Conditions for an energy difference from 2-RDM bounds: 6 electrons in 6 orbitals of the molecule NC1=NC1(N)Cl with its C2–C4 bond stretched to 1.60 Å

The molecule C₂H₄ClN₃ (SMILES NC1=NC1(N)Cl, with its heavy atoms numbered from the left), with its C2–C4 bond stretched from 1.43 to 1.60 Å. Bond lengths in Å: C2–N3 1.28; C4–Cl 1.81. We keep 6 electrons in 6 localized RHF/6-31G orbitals, and freeze the other 48. Filled in the mean field: 1 = σ(C2–C4), 2 = σ(C4–Cl), 3 = π(C2–N3). Empty: 4 = π*(C2–N3), 5 = σ*(C4–Cl), 6 = σ*(C2–C4).

H = Σ h_pq E_pq + ½ Σ (pq|rs)(E_pq E_rs − δ_qr E_ps), where E_pq = a_p†a_q + b_p†b_q, and a and b annihilate up and down electrons. Our bounds are for this finite model, defined by these rounded integrals, with h_pq = h_qp, (pq|rs) = (qp|rs) = (rs|pq) and all others zero. Repulsion integrals under 10 were replaced by their mean field. All energies are in millihartree.
h11 = −2714, h22 = −2537, h33 = −2228, h44 = −1818, h55 = −1882, h66 = −2049, h12 = −117, h13 = 27, h15 = −17, h16 = 77, h23 = 109, h25 = −277, h26 = 81, h34 = −50, h35 = 41, h45 = 8, h46 = −3, h56 = 60
(11|11) = 620, (11|22) = 347, (11|33) = 373, (11|44) = 412, (11|55) = 383, (11|66) = 582, (22|22) = 596, (22|33) = 250, (22|44) = 231, (22|55) = 519, (22|66) = 359, (33|33) = 517, (33|44) = 465, (33|55) = 276, (33|66) = 376, (44|44) = 511, (44|55) = 251, (44|66) = 418, (55|55) = 523, (55|66) = 403, (66|66) = 588
(12|12) = 14, (13|13) = 14, (14|14) = 20, (15|15) = 17, (16|16) = 157, (25|25) = 131, (26|26) = 16, (34|34) = 131, (35|35) = 16, (46|46) = 19, (56|56) = 24
(11|12) = 15, (11|23) = −19, (11|25) = 93, (11|26) = −36, (11|34) = 64, (11|35) = −12, (22|12) = 20, (22|13) = −12, (22|15) = 23, (22|16) = −84, (22|25) = 10, (22|35) = −38, (22|45) = 13, (22|56) = −13, (33|15) = −10, (33|16) = 40, (33|25) = 47, (33|26) = −14, (33|34) = −62, (33|35) = 42, (33|45) = −23, (44|16) = 91, (44|25) = 41, (44|26) = −22, (44|34) = 31, (44|35) = 34, (55|12) = 17, (55|15) = 13, (55|16) = −103, (55|23) = −14, (55|25) = 65, (55|34) = −14, (55|35) = −36, (55|45) = 12, (66|12) = 10, (66|23) = −18, (66|25) = 103, (66|26) = −30, (66|34) = 62, (66|35) = −12, (66|45) = 10
(12|15) = 13, (12|16) = −19, (12|25) = 11, (12|26) = −11, (12|56) = −13, (13|14) = 15, (13|46) = 14, (14|36) = 11, (14|46) = 19, (15|26) = −10, (15|56) = −18, (16|25) = −43, (16|34) = 53, (16|35) = 21, (23|25) = −17, (25|26) = −11, (25|56) = 11, (26|34) = −10, (26|56) = 15, (34|35) = −17, (34|45) = 24, (36|46) = 12

Let Δ be the energy of the lowest triplet with 6 electrons less that of the lowest singlet with 6, which is a spin gap within these orbitals. The difference of two lower bounds only estimates Δ. A rigorous window takes each lower bound against the other state's upper bound, so its width is the sum of the two gaps. Which conditions narrow it? The variational 2-RDM (two-electron reduced density matrix) lower bound, or bootstrap, is a semidefinite program. Its unknowns are the one- and two-body moments (expectation values), and it minimizes ⟨H⟩ under conditions that the true state meets. The moments that it finds, the minimizer, need not be those of any state. They can be taken real, and averaged over spin rotations. For an open shell, averaging over rotations makes the program smaller but the bound weaker. We start with the sum rules ⟨N⟩ = 6, ⟨E_pq N⟩ = 6⟨E_pq⟩ and ⟨S²⟩ = 0 for the singlet, or ⟨N⟩ = 6, ⟨E_pq N⟩ = 6⟨E_pq⟩ and ⟨S²⟩ = 2 for the triplet, and with ⟨O†O⟩ ≥ 0 for every O that removes two electrons (the P condition), adds two (Q) or moves one (G). At each step we try further conditions, going on to larger ones, up to a limit, if none gains much. We shortlist them by their results, and from that list keep for both states the cheapest that narrows the window at least nine tenths as much as the best. Where a cost differs between the states we give the larger.

For orbital 1, say, α1 = a1†a1, β1 = b1†b1, α1′ = 1 − α1, n1 = E11, m1 = 2 − n1, q1 = n1 − 1, S1 is its spin, and z1 and s1 project on zero and single occupation. Numbers are computed in floating point unless they are called proved. Proved bounds are rounded outwards. Unproved energies and gains can be off by 1 in their last digit, as we round them so that they add up. Working uses the printed numbers, an expectation value given without working uses the unrounded moments, and a 0 may be a small number rounded.

The upper bounds come from trial states. Their main configurations are given as the number of electrons in each orbital, with their weights rounded down.
With 6 electrons, the lowest singlet eigenvector is at −9461.290, with 222000 94.9%, 220200 2.1%, 022002 1.0%, 202020 0.76%, 121101 0.39%, 112011 0.15%.
With 6 electrons, the lowest triplet eigenvector is at −9194.816, with 221100 93.0%, 212100 2.0%, 221010 1.2%, 021102 1.1%, 201120 0.75%, 121101 0.53%.
They put Δ at 266.474.

Step 1. P, Q and G leave gaps of 5.730 and 67.252. So the difference of the two lower bounds has an error of −61.522, and the window on Δ has width 72.982.

We look at the singlet. We show a few of the moments, rounded, in units of 10⁻⁴. We mostly pick ones that differ a lot from the trial state's, or that a test below depends on.
moment | meaning | trial state | minimizer
z3 | π(C2–N3) empty | 234 | 266
m1n4 | holes in σ(C2–C4) times electrons in π*(C2–N3) | 64 | 230
m3n5 | holes in π(C2–N3) times electrons in σ*(C4–Cl) | 48 | 207
n4n5 | electrons in π*(C2–N3) times electrons in σ*(C4–Cl) | 22 | 202
E61² | a pair from σ(C2–C4) to σ*(C2–C4) | −2096 | −2218
E31E64 | electrons from σ(C2–C4) to π(C2–N3) and from π*(C2–N3) to σ*(C2–C4) | −263 | −369
E61E53 | electrons from σ(C2–C4) to σ*(C2–C4) and from π(C2–N3) to σ*(C4–Cl) | −511 | −974
Against the trial state, the minimizer changes the terms of H that move no electrons by +7.00. Among the others, it saves most on moving two electrons from σ(C2–C4) and π(C2–N3) to σ*(C4–Cl) and σ*(C2–C4) (−1.94), then a pair from σ(C2–C4) to σ*(C2–C4) (−1.92), then two electrons from σ(C2–C4) and π(C2–N3) to π*(C2–N3) and σ*(C2–C4) (−1.82).
With K = n4 + n5 + n6 electrons excited, ⟨K(K − 1)⟩/⟨K⟩ would be 1 for double excitations alone. It is 1.05 in the trial state and 1.79 in the minimizer, whose excitations come in larger bunches.

To find the numbered tests, we scan thousands of simple inequalities at the minimizer, and pick a few that it breaks, favouring short ones with a large estimated gain. For contrast, we sometimes add one that it meets.

Erdahl's T2 condition is ⟨O†O + OO†⟩ ≥ 0 for any sum O of products of a creator followed by two annihilators. The three-body terms cancel.
(1) This tests the amplitude for moving two electrons from σ(C2–C4) and π*(C2–N3) to π(C2–N3) and σ*(C2–C4) with the T2 operators u = b3†a3a4, v = b1†a3a6 and w = b3†a1a6, writing (u,v) for ⟨u†v + vu†⟩.
(u,u) = ⟨α3β3′α4 + α3′β3α4′⟩ = ⟨α3′ − α3′β3′ − α3′α4 + β3′α4⟩ = 285 − 266 − 279 + 257 = −3, which is already impossible
(v,v) = ⟨β1′α3α6 + β1α3′α6′⟩ = ⟨α3′ − β1′α3′ + β1′α6 − α3′α6⟩ = 285 − 64 + 140 − 37 = 324
(w,w) = ⟨α1β3′α6 + α1′β3α6′⟩ = ⟨α1′ − α1′β3′ − α1′α6 + β3′α6⟩ = 173 − 64 − 171 + 52 = −10, which is already impossible
(u,v) = ⟨−a6†b3†b1a4⟩ = 77
(u,w) = ⟨a1†a6†a4a3⟩ = −1
(v,w) = ⟨−a3†b3†b1a1⟩ = −26
For O = 3u − v − w, (O,O) = 9(−3) + 324 + (−10) − 6(77) − 6(−1) + 2(−26) = −221, which is impossible. The trial state gives 162. Mixing in 221/383 ≈ 58% of the trial state would repair it, so alone it can close at most that much of the gap.

We look at the triplet. The unit is now 10⁻³.
moment | meaning | trial state | minimizer
s3 | π(C2–N3) singly occupied | 971 | 169
s4 | π*(C2–N3) singly occupied | 983 | 175
m2n5 | holes in σ(C4–Cl) times electrons in σ*(C4–Cl) | 35 | 239
S2·S4 | spin correlation of σ(C4–Cl) and π*(C2–N3) | 6 | 47
E43² | a pair from π(C2–N3) to π*(C2–N3) | −2 | −266
Against the trial state, the minimizer changes the terms of H that move no electrons by −34.01. Among the others, it saves most on moving a pair from π(C2–N3) to π*(C2–N3) (−34.56), then a pair from σ(C2–C4) to σ*(C2–C4) (−14.83), then a pair from σ(C4–Cl) to σ*(C4–Cl) (−13.59).

(2) This tests the spins and occupations of σ(C4–Cl), π*(C2–N3) and σ*(C4–Cl) with the T2 operators u = a4†a2a5, v = b4†a2b5 and w = b4†b2a5.
(u,u) = ⟨α2α4′α5 + α2′α4α5′⟩ = ⟨α5 + α2′α4 − α2′α5 − α4α5⟩ = 100 + 32 − 48 − 67 = 17
(v,v) = ⟨α2β4′β5 + α2′β4β5′⟩ = ⟨β5 + α2′β4 − α2′β5 − β4β5⟩ = 100 + 63 − 71 − 67 = 25
(w,w) = ⟨β2β4′α5 + β2′β4α5′⟩ = ⟨α5 + β2′β4 − β2′α5 − β4α5⟩ = 100 + 32 − 71 − 35 = 26
(u,v) = ⟨a4†b5†b4a5⟩ = −32
(u,w) = ⟨a2†b4†b2a4⟩ = −31
(v,w) = ⟨−a2†b5†b2a5⟩ = 22
For O = 2u + v + w, (O,O) = 4(17) + 25 + 26 + 4(−32) + 4(−31) + 2(22) = −89, which is impossible. The trial state gives 54.

(3) The spin of π*(C2–N3) can couple to σ(C4–Cl) only while that holds one electron, and S2·S4 is −¾ in a singlet and ¼ in a triplet. So S2·S4 ≤ ¼ s2.
⟨¼ s2 − S2·S4⟩ = ¼(142) − 47 = −11.5, which is impossible. The trial state gives 0.6.

T1 is like T2, but for products of three annihilators. T2′ extends T2 by letting each of its two squares add its own single annihilators, on any of the same orbitals, to O. Braces limit O to some orbitals. Three sets in braces give the orbitals for each of O's three factors. We can ask that a few orbitals have a positive reduced density matrix, with only the electron numbers and spins that the other orbitals can complete. Its higher moments are new unknowns, shared with any other condition on those orbitals.
A condition's cost is its number of Lagrange multipliers: one for an equation or inequality, and r(r + 1)/2 for each spin block with r rows, which makes 2034 for P, Q and G. Its gain is the rise in the bound when we add it and solve again.
To search for good orbitals for a type of condition, we estimate the gains of many choices for one state, solve with up to three of the most promising, and list the best for that state. Other candidates may just take the orbitals of a numbered test. In all we solve with 35 conditions, and list 13. From a long list like this one we also drop some at random, but never the best of all for that state.
condition | cost | singlet's gain | triplet's gain | error | width
(1) alone | 1 | 0.559 | 0.000 | −62.081 | 72.423
(3) alone | 1 | 0.000 | 2.081 | −59.441 | 70.901
T2 on {4}†{2}{5} | 4 | 0.086 | 3.286 | −58.322 | 69.610
(1) with any coefficients | 6 | 0.923 | 0.000 | −62.445 | 72.059
(2) with any coefficients | 6 | 0.086 | 3.286 | −58.322 | 69.610
density matrix of {2,4} | 15 | 0.000 | 2.083 | −59.439 | 70.899
T1 on {1,4,6} | 37 | 0.397 | 3.987 | −57.932 | 68.598
T1 on {1,3}{4,6}{4,6} | 39 | 0.726 | 4.130 | −58.118 | 68.126
T2′ on {1,4} | 81 | 0.054 | 2.389 | −59.187 | 70.539
T1 on {2,3,4,5} | 220 | 1.283 | 6.779 | −56.026 | 64.920
T2′ on {4}†{1,2}{4,5,6} | 274 | 0.227 | 6.797 | −54.952 | 65.958
density matrix of {2,4,5,6} | 860 | 1.266 | 58.325 | −4.463 | 13.391
T1 on {1,2,3,5,6} | 875 | 1.910 | 12.209 | −51.223 | 58.863
We keep the density matrix of {2,4,5,6}, and the gaps become 4.464 and 8.927.

Step 2. The triplet has the larger gap. The unit is now 10⁻⁴.
moment | meaning | trial state | minimizer
q3 | excess electrons in π(C2–N3) | 250 | 445
s3 | π(C2–N3) singly occupied | 9710 | 9489
z1 | σ(C2–C4) empty | 117 | 204
m1n6 | holes in σ(C2–C4) times electrons in σ*(C2–C4) | 584 | 856
E61² | a pair from σ(C2–C4) to σ*(C2–C4) | −2120 | −2508

The negative eigenvalues of the whole T1 matrix, over spin orbitals, add up to −1161 in those units, with most weight on products of the orbitals 146 (14%), 136 (12%), 235 (9%) and 125 (7%). Those of T2 add up to −4506, led by 1†16 (5%), 6†16 (5%), 1†14 (4%) and 1†13 (4%).

(4) W = S1·S6 − 3 S1·S4 vanishes unless σ(C2–C4) has an unpaired electron. If only orbital 6 has one too, W ≥ −¾, and if only 4 has, W ≥ −¾. If both have, W is −½ in the quartet and ½ ± ½√13 in the doublets. So, rounding down, W ≥ −(11/8) s1.
⟨(11/8) s1 + S1·S6 − 3 S1·S4⟩ = (11/8)(109) + (−61) − 3(72) ≈ −127, which is impossible. The trial state gives 100. So alone it can close at most 127/227 ≈ 56% of the gap.

(5) The spin of σ(C2–C4) can't pair fully with σ(C4–Cl) and σ*(C2–C4) at once. They have spin j ≤ 1, and its product with a spin ½ is at least −(j + 1)/2. So S1·(S2 + S6) ≥ −s1.
⟨s1 + S1·S2 + S1·S6⟩ = 109 + 3 + (−61) = 51, so it holds. The trial state gives 94.

(6) X = β4 + α6 − α1′ takes integer values, so X(X − 1) ≥ 0.
⟨½X(X − 1)⟩ = ⟨α1′ − α1′β4 − α1′α6 + β4α6⟩ = 258 − 105 − 234 + 69 = −12, which is impossible. The trial state gives 28.9.

Doublet or quartet limits O to that spin.
We solve with 14 conditions, and list 7.
condition | cost | singlet's gain | triplet's gain | error | width
(4) alone | 1 | 0.043 | 0.149 | −4.357 | 13.199
T2′ on {1,4} | 81 | 0.050 | 0.117 | −4.396 | 13.224
density matrix of {1,4,6} | 105 | 0.541 | 1.786 | −3.218 | 11.064
(4) for every choice of orbitals | 120 | 0.050 | 0.149 | −4.364 | 13.192
quartet T1 | 210 | 0.417 | 0.037 | −4.843 | 12.937
T1 on {1,5}{3,5,6}{1,2,3,4} | 808 | 1.195 | 2.416 | −3.242 | 9.780
T1 on {1,3,4,5,6} | 875 | 2.354 | 2.073 | −4.744 | 8.964
We keep T1 on {1,3,4,5,6}, and the gaps become 2.110 and 6.854.

Step 3. The triplet has the larger gap.
moment | meaning | trial state | minimizer
q4 | excess electrons in π*(C2–N3) | −166 | −383
s4 | π*(C2–N3) singly occupied | 9826 | 9601
z2 | σ(C4–Cl) empty | 84 | 116
S3·S5 | spin correlation of π(C2–N3) and σ*(C4–Cl) | 27 | 71
E52² | a pair from σ(C4–Cl) to σ*(C4–Cl) | −1712 | −1988

(7) The spin of π(C2–N3) can couple to σ*(C4–Cl) only while that holds one electron. So S3·S5 ≤ ¼ s5.
⟨¼ s5 − S3·S5⟩ = ¼(218) − 71 = −16.5, which is impossible. The trial state gives 17.1. So alone it can close at most 16.5/33.6 ≈ 49% of the gap.

(8) This tests the amplitude for moving an electron from σ(C4–Cl) to π(C2–N3) with the T2′ operators u = b2†a2b3, v = β3′a2 and w = β2′a3.
(u,u) = ⟨α2β2′β3 + α2′β2β3′⟩ = ⟨α2′ − α2′β2′ − α2′β3 + β2′β3⟩ = 254 − 116 − 218 + 188 = 108
(v,v) = ⟨α2β3′ + α2′β3′⟩ = ⟨1 − β3⟩ = 10000 − 5237 = 4763
(w,w) = ⟨β2′α3 + β2′α3′⟩ = ⟨β2′⟩ = 254
(u,v) = ⟨−b3†b2 + b3†b2α2′⟩ = −(−753) + 1 = 754
(u,w) = ⟨a2†b3†b2a3⟩ = −29
(v,w) = 0
For O = 13u − 2v + w, (O,O) = 169(108) + 4(4763) + 254 − 52(754) + 26(−29) − 4(0) = −2404, which is impossible. The trial state gives 2906. So alone it can close at most 2404/5310 ≈ 45% of the gap.

We solve with 13 conditions, and list 7.
condition | cost | singlet's gain | triplet's gain | error | width
(7) alone | 1 | 0.000 | 0.076 | −4.668 | 8.888
(8) alone | 1 | 0.000 | 0.071 | −4.673 | 8.893
(7) for every choice of orbitals | 30 | 0.000 | 0.076 | −4.668 | 8.888
T2′ on {2,3} | 81 | 0.000 | 0.274 | −4.470 | 8.690
density matrix of {2,3,5} | 105 | 0.049 | 1.396 | −3.397 | 7.519
quartet T1 | 210 | 0.231 | 0.009 | −4.966 | 8.724
T1 on {1,2,3,5,6} | 875 | 0.580 | 2.135 | −3.189 | 6.249
We keep T1 on {1,2,3,5,6}, and the gaps become 1.530 and 4.719.

For comparison, P, Q and G would leave 0.975 and 48.222 with all of T1 at a cost of 2695, or 0.139 and 48.044 with all of T2′ at a cost of 30201.

For the member of the multiplet with Sz = S, which S₊ annihilates, instead of the average over rotations, P, Q and G alone would cost 5772 and leave an energy gap of 1.961 for the triplet.

For the conditions that we kept, the Lagrange multipliers write H as a constant plus terms with nonnegative expectation values (a sum-of-squares certificate, too long to print). Rounding them and the trial states, checking in exact arithmetic and rounding the result outwards proves −9462.821 ≤ E(singlet) ≤ −9461.290 and −9199.535 ≤ E(triplet) ≤ −9194.816.
So 261.755 ≤ Δ ≤ 268.005.